A Landau-level droplet of eight bosons at L = 21 with Coulomb repulsion: bounds from smaller clusters

Eight bosons in the plane are restricted to one Landau level, with orbitals of angular momentum 0, 1, 2, … and total angular momentum L = 21, which leaves 525 states. A pair of relative angular momentum m (even) has the energy V_m = (2m − 1)!!/(2m)!!, which is 1/r in the lowest level, scaled. Bound the least interaction energy E.

Bounds are rounded outwards (lower ones down, upper ones up), the certificate's constant down, and the first term of each S(x) up. Gaps come from the printed numbers.

The energy is Σ V_m n_m, where n_m ≥ 0 is the mean number of pairs with that m, so conditions on the n_m bound it from below. The m of the 28 pairs sum to 8/2 times the part of L that isn't in the centre of mass, so Σ m n_m ≤ 8·21/2 = 84, a mean m ≤ 3. The optimum, on the convex hull of V_m, is n₂ = 14 and n₄ = 14, with V₂ = 3/8 and V₄ = 35/128, so E ≥ 14·(3/8) + 14·(35/128) → 9.07.

The guiding-centre structure factor at wave number √x is a mean square. Averaged over directions, that says S(x) = 4 exp(x/2) + Σ n_m L_m(x) ≥ 0, with Laguerre's L_m. With the first term rounded up, that optimum has S(1) ≈ 6.6 + 14·(−0.500) + 14·(−0.625) ≈ −9.2. Imposing it at 19 points up to x = 5 gives 11.34, at n₀ ≈ 3.37, n₂ ≈ 16.37, n₆ ≈ 7.43 and n₈ ≈ 0.833 (rounded afterwards). The rounded certificate is V_m ≥ 0.705 − 0.0754 m + 0.117 L_m(1) + 0.178 L_m(1.2) for m = 0, 2, …, 20, so E ≥ 28·0.705 − 0.0754·84 − 0.117·6.6 − 0.178·7.29 ≥ 11.33. The unrounded certificate, which isn't printed, proves the stronger 11.34.

Clusters give another bound. Let e_k(M) be the least energy of k particles with angular momentum M. Any k of the eight have the same energy per pair as the whole, and a mean internal M ≤ 21(k − 1)/7, so the lower convex hull of e_k over all M ≤ 21 bounds that energy. Only M near the mean are listed, but the hull also takes in the others, bounded by diagonalization or by the hull for k − 1.
k = 3, mean M ≤ 6: for M = 1 to 11, e₃ ≥ 3, 2.0625, 1.5937, 1.5937, 1.5395, 0.9897, 0.9897, 0.9259, 0.8102, 0.8102, 0.7854. The hull rests on M = 6, so E ≥ (28/3)·0.9897 ≥ 9.23.
k = 4, mean M ≤ 9: for M = 4 to 14, e₄ ≥ 3.4999, 3.4999, 2.9901, 2.8753, 2.4446, 2.4446, 2.3707, 2.3125, 1.8092, 1.8092, 1.7522. The hull rests on M = 8 and 12, so E ≥ (28/6)·[(3/4)·2.4446 + (1/4)·1.8092] ≥ 10.66.
k = 5, mean M ≤ 12: for M = 7 to 17, e₅ ≥ 5.738, 5.028, 4.8664, 4.5121, 4.5121, 4.048, 4.0299, 3.8939, 3.4908, 3.4728, 3.4164. The hull rests on M = 12, so E ≥ (28/10)·4.048 ≥ 11.33.
k = 6, mean M ≤ 15: for M = 10 to 20, e₆ ≥ 7.7166, 7.596, 7.0676, 7.0676, 6.632, 6.2516, 6.1645, 6.0656, 5.7371, 5.728, 5.272. The hull rests on M = 15, so E ≥ (28/15)·6.2516 ≥ 11.66.
k = 7, mean M ≤ 18: for M = 13 to 21, e₇ ≥ 10.8929, 10.2357, 9.9086, 9.8087, 9.428, 8.977, 8.8629, 8.5519, 8.4462. The hull rests on M = 18, so E ≥ (28/21)·8.977 ≥ 11.96.

From above, the best single configuration, in the orbitals 0¹ 3⁷ (exponents are occupations), has n₀, n₂, …, n₁₄ ≈ 8.31, 9.19, 3.94, 6.56, 0, 0, 0, 0 and, from all its unrounded n_m, E ≤ 14.32. Diagonalization gives 5.07, 12.47, 4.03, 4.57, 1.60, 0.23, 0.03, 0.001 and E ≤ 12.24.
bound | largest matrix | E ≥ | gap/12.24 | time
pairs | 1 | 9.07 | 26% | –
pairs and S(x) | 1 | 11.34 | 7.4% | 3 ms
k = 3 | 16 | 9.23 | 25% | 7 ms
k = 4 | 47 | 10.66 | 13% | 8 ms
k = 5 | 119 | 11.33 | 7.4% | 10 ms
k = 6 | 331 | 11.66 | 4.7% | 40 ms
k = 7 | 436 | 11.96 | 2.3% | 60 ms

For L = 18 to 23, the best of these methods, rerun at each L, put E in [13.03, 13.17], [12.67, 13.10], [12.32, 12.59], [11.96, 12.24], [11.72, 12.11], [11.48, 11.79]. So it falls strictly on reaching L = 20 and 21, where the lowest state can't be a centre-of-mass excitation.